Sum-rule bounds on the Van Vleck susceptibility of phosphaethyne

Phosphaethyne, HCP, is linear, in the order H–C–P along z. It has C–H = 1.08 Å and C–P = 1.54 Å. Ĥ is the Coulomb Hamiltonian of 10 electrons (12 more are frozen) in 10 orbitals: 5σ² 6σ² 7σ² 2π⁴ of Hartree–Fock (RHF) in aug-cc-pVDZ, and the 5 virtual combinations spanning their coupled response to a magnetic field along x. Its rounded integrals define a finite-basis problem, not the continuum one. Energies are in Eh, with totals counted from E(RHF) = −379.130 Eh. The Fock levels are 5σ −0.971 (52% on C), 6σ −0.730 (48% on C), 7σ −0.495 (79% on P), 2π −0.384 (51% on C), v₁ 0.084, v₂ 0.580, v₃ 0.634, v₄ 0.731 and v₅ 0.980. Percentages are uncertified weights of orbitals on atoms and, below, of vectors in excitations i → a of the RHF determinant (only the largest are listed).

ψ is the lowest of 5048 ¹A₁ states (in C₂v). An excited state n, at ω above it, has strength s = |⟨n|L_x|ψ⟩|², with the electrons' angular momentum taken about the centre of nuclear charge. Bound ξ_xx = ½Σs/ω in atomic units, from the sums m_k = Σsωᵏ, which are expectation values in ψ, and a sharp floor under ω. Bounds are rounded outwards. Widths are taken from the printed bounds; other table entries, intermediate steps and diagnostics use unrounded values.

L_x takes ψ into 4948 excited ¹B₂ states, as 29% 6σ → v₃, 19% 7σ → v₁ and 11% 6σ → v₁. The lowest (88% 7σ → v₁) has ω ≥ Δ = 0.298. Both ψ and Δ come from an untimed diagonalization, and are then verified. The sums are m₀ = 10.4651, m₁ = 8.64433, m₂ = 8.61445 and m₃ = 9.52974. Putting every ω at Δ gives Unsöld's ξ_xx ≤ ½m₀/Δ = 5.2326/0.298 ≈ 17.6. The mean is a₁ = m₁/m₀ = 0.82601, so by convexity ξ_xx ≥ 5.2326/0.82601 ≈ 6.33. With the variance b₁² = m₂/m₀ − a₁² ≈ 0.14086, the worst case is a 2×2 matrix with elements a₁, b₁ and a* that has one level at Δ. That needs a* = 0.298 + 0.14086/(0.82601 − 0.298) ≈ 0.5648, so ξ_xx ≤ 5.2326/(0.82601 − 0.14086/0.5648) ≈ 9.08. From m₃ the true element is a₂ ≈ 0.8116, and 5.2326/(0.82601 − 0.14086/0.8116) ≈ 8.01 is a lower bound again. In general the sums through m_2k fix k Lanczos steps, and ξ_xx = ½m₀/(a₁ − b₁²/(a₂ − b₂²/…)). As the derivatives of 1/ω alternate in sign, this is too low when cut off after a_k (Gauss), and too high when closed by the a* that puts a pole at Δ (Radau):
k | a_k | b_k | a* | ξ_xx ≥ | ≤ | width/middle
1 | 0.8260 | 0.3753 | 0.5648 | 6.33 | 9.08 | 36%
2 | 0.8116 | 0.4549 | 1.136 | 8.01 | 8.69 | 8.1%
3 | 1.549 | 0.6732 | 1.395 | 8.46 | 8.63 | 2.0%
4 | 2.064 | 0.8532 | 1.386 | 8.559 | 8.604 | 0.52%
5 | 2.316 | 1.094 | 1.585 | 8.581 | 8.597 | 0.19%
6 | 2.456 | 1.147 | 1.810 | 8.5894 | 8.5946 | 0.061%
7 | 3.094 | 1.470 | 1.982 | 8.5918 | 8.5938 | 0.023%

The 7 steps take 220 ms. At k = 2, Gauss puts the rounded strengths 5.13 at 0.443 and 5.33 at 1.194, and Radau 2.94 at 0.298, 6.39 at 0.943 and 1.14 at 1.533. The uncertified spectrum's main lines are 2.54 at 0.298 (88% 7σ → v₁), 1.29 at 0.856 (38% 7σ → v₃) and 1.48 at 1.016 (33% 6σ → v₃). Radau's pole at Δ gives 57% of its bound, and the real level 50% of ξ_xx. The upper side has 14% of the unrounded slack.

For comparison, coupled Hartree–Fock with all electrons and all of aug-cc-pVDZ gives ξ_xx = 9.44 (uncertified).